Sharing the kinetic energy among the terms of the potential −2/√r + 10 ln r + r⁶

In the continuum in three dimensions, H = −∇² + V(r) (ħ = 1, mass ½), with V(r) = −2/√r + 10 ln r + r⁶. Bound the lowest level E for ℓ = 0, ℓ = 4 and ℓ = 6 by splitting H into three one-term problems. Errors, in brackets, are relative to the kinetic energy.

Bounds are rounded outwards (lower ones down, upper ones up), and the scaled levels ε are rounded down. Errors come from the printed numbers.

Give each term a share x of T = −∇². The lowest level of a sum is at least the sum of the lowest levels, which by scaling are 2^(4/3) ε/x^(1/3) for −2/√r, 10[ε − ½ ln(10/x)] for 10 ln r and x^(3/4) ε for r⁶. Each ε is the level for coefficients of unit size. It depends on λ, where the centrifugal term is (λ² − ¼)/r². Validated node counts bound ε from below. The best shares make ⟨T⟩ equal in the pieces' own ground states. Next, λ²/r² can have its own shares y, so that a piece's kinetic part is proportional to x(−d²/dr² − 1/(4r²)) + yλ²/r², and its own λ is λ√(y/x). The best y make the pieces agree on ⟨1/r²⟩ too. Moments are uncertified, as is a piece's slack, which is its energy in the true state minus its lowest level. Errors are measured from the middle of the true level's interval.

For ℓ = 0, λ = 0.5, and the true level has −3.6350 < E < −3.6349, ⟨T⟩ ≈ 6.44 and ⟨1/r²⟩ ≈ 10.2. With ε = −0.438042, 1.04433 and 4.33859, equal shares give −1.592 − 6.563 + 1.903, or E ≥ −6.26 (41%), and ⟨T⟩ ≈ 1.59, 15.0 and 4.28. Shares 0.12, 0.8048 and 0.0752 give −2.2378 − 2.1554 + 0.6230, or E ≥ −3.78 (2.3%), with ⟨T⟩ ≈ 6.22, 6.21 and 6.21, and ⟨1/r²⟩ ≈ 11.0, 10.1 and 7.06. With both kinds of share:
term | x | y | own λ | ε | level | ⟨1/r²⟩ | share of slack
−2/√r | 0.1 | 0.146 | 0.60415 | −0.412979 | −2.242 | 10.1 | 8%
10 ln r | 0.79 | 0.8137 | 0.50744 | 1.05036 | −2.188 | 10.1 | 25%
r⁶ | 0.11 | 0.0403 | 0.30264 | 3.6269 | 0.693 | 10.1 | 67%
This sums to E ≥ −3.74 (1.6%), so y removes 28% of the error. The radial function exp(−½(r/b)²) has ⟨H⟩ ≈ 1.5/b² − 2.04553/√b + 0.18245 + 10 ln b + 13.125b⁶. At b = 0.489 that is 6.273 − 2.925 − 6.971 + 0.179, so E ≤ −3.44 (3.0%). The radial function exp(−½(r/b)^1.6) has ⟨H⟩ ≈ 0.977966/b² − 1.86659/√b + 2.11775 + 10 ln b + 67.2501b⁶. At b = 0.389 that is 6.4629 − 2.9928 − 7.3240 + 0.2330, so E ≤ −3.620 (0.23%).

For ℓ = 4, λ = 4.5, and the true level has 25.0802 < E < 25.0803, ⟨T⟩ ≈ 20.4 and ⟨1/r²⟩ ≈ 0.794. With ε = −0.159171, 2.49711 and 25.0415, equal shares give −0.58 + 7.97 + 10.99, or E ≥ 18.3 (33%), and ⟨T⟩ ≈ 0.578, 15.0 and 24.7. Shares 0.0231, 0.246 and 0.7309 give −1.408 + 6.446 + 19.795, or E ≥ 24.83 (1.2%), with ⟨T⟩ ≈ 20.3, 20.3 and 20.3, and ⟨1/r²⟩ ≈ 0.883, 0.867 and 0.771. With both kinds of share:
term | x | y | own λ | ε | level | ⟨1/r²⟩
−2/√r | 0.0072 | 0.0269 | 8.6981 | −0.10675 | −1.3930 | 0.796
10 ln r | 0.1 | 0.284 | 7.5835 | 2.9619 | 6.5931 | 0.795
r⁶ | 0.8928 | 0.6891 | 3.9535 | 21.6166 | 19.8542 | 0.796
This sums to E ≥ 25.054 (0.13%), so y removes 90% of the error. The radial function r⁴ exp(−½(r/b)^2.5) has ⟨H⟩ ≈ 9.48866/b² − 1.53051/√b + 5.45474 + 10 ln b + 48.9938b⁶. At b = 0.683 that is 20.3406 − 1.8519 + 1.6421 + 4.9735, so E ≤ 25.105 (0.12%).

For ℓ = 6, λ = 6.5, and the true level has 40.1132 < E < 40.1133, ⟨T⟩ ≈ 30.7 and ⟨1/r²⟩ ≈ 0.607. With ε = −0.127737, 2.82191 and 38.8958, equal shares give −0.46 + 11.21 + 17.06, or E ≥ 27.8 (40%), and ⟨T⟩ ≈ 0.464, 15.0 and 38.4. Shares 0.0144, 0.163 and 0.8226 give −1.3230 + 7.6361 + 33.5965, or E ≥ 39.90 (0.69%), with ⟨T⟩ ≈ 30.6, 30.7 and 30.6, and ⟨1/r²⟩ ≈ 0.662, 0.654 and 0.599. With both kinds of share:
term | x | y | own λ | ε | level | ⟨1/r²⟩
−2/√r | 0.0038 | 0.0163 | 13.462 | −0.0810474 | −1.3087 | 0.606
10 ln r | 0.058 | 0.184 | 11.577 | 3.35499 | 7.8004 | 0.606
r⁶ | 0.9382 | 0.7997 | 6.0011 | 35.255 | 33.6080 | 0.608
This sums to E ≥ 40.099 (0.046%), so y removes 93% of the error. The radial function r⁶ exp(−½(r/b)^2.6) has ⟨H⟩ ≈ 14.95896/b² − 1.45763/√b + 6.3976 + 10 ln b + 72.3803b⁶. At b = 0.699 that is 30.6159 − 1.7434 + 2.8166 + 8.4427, so E ≤ 40.132 (0.061%).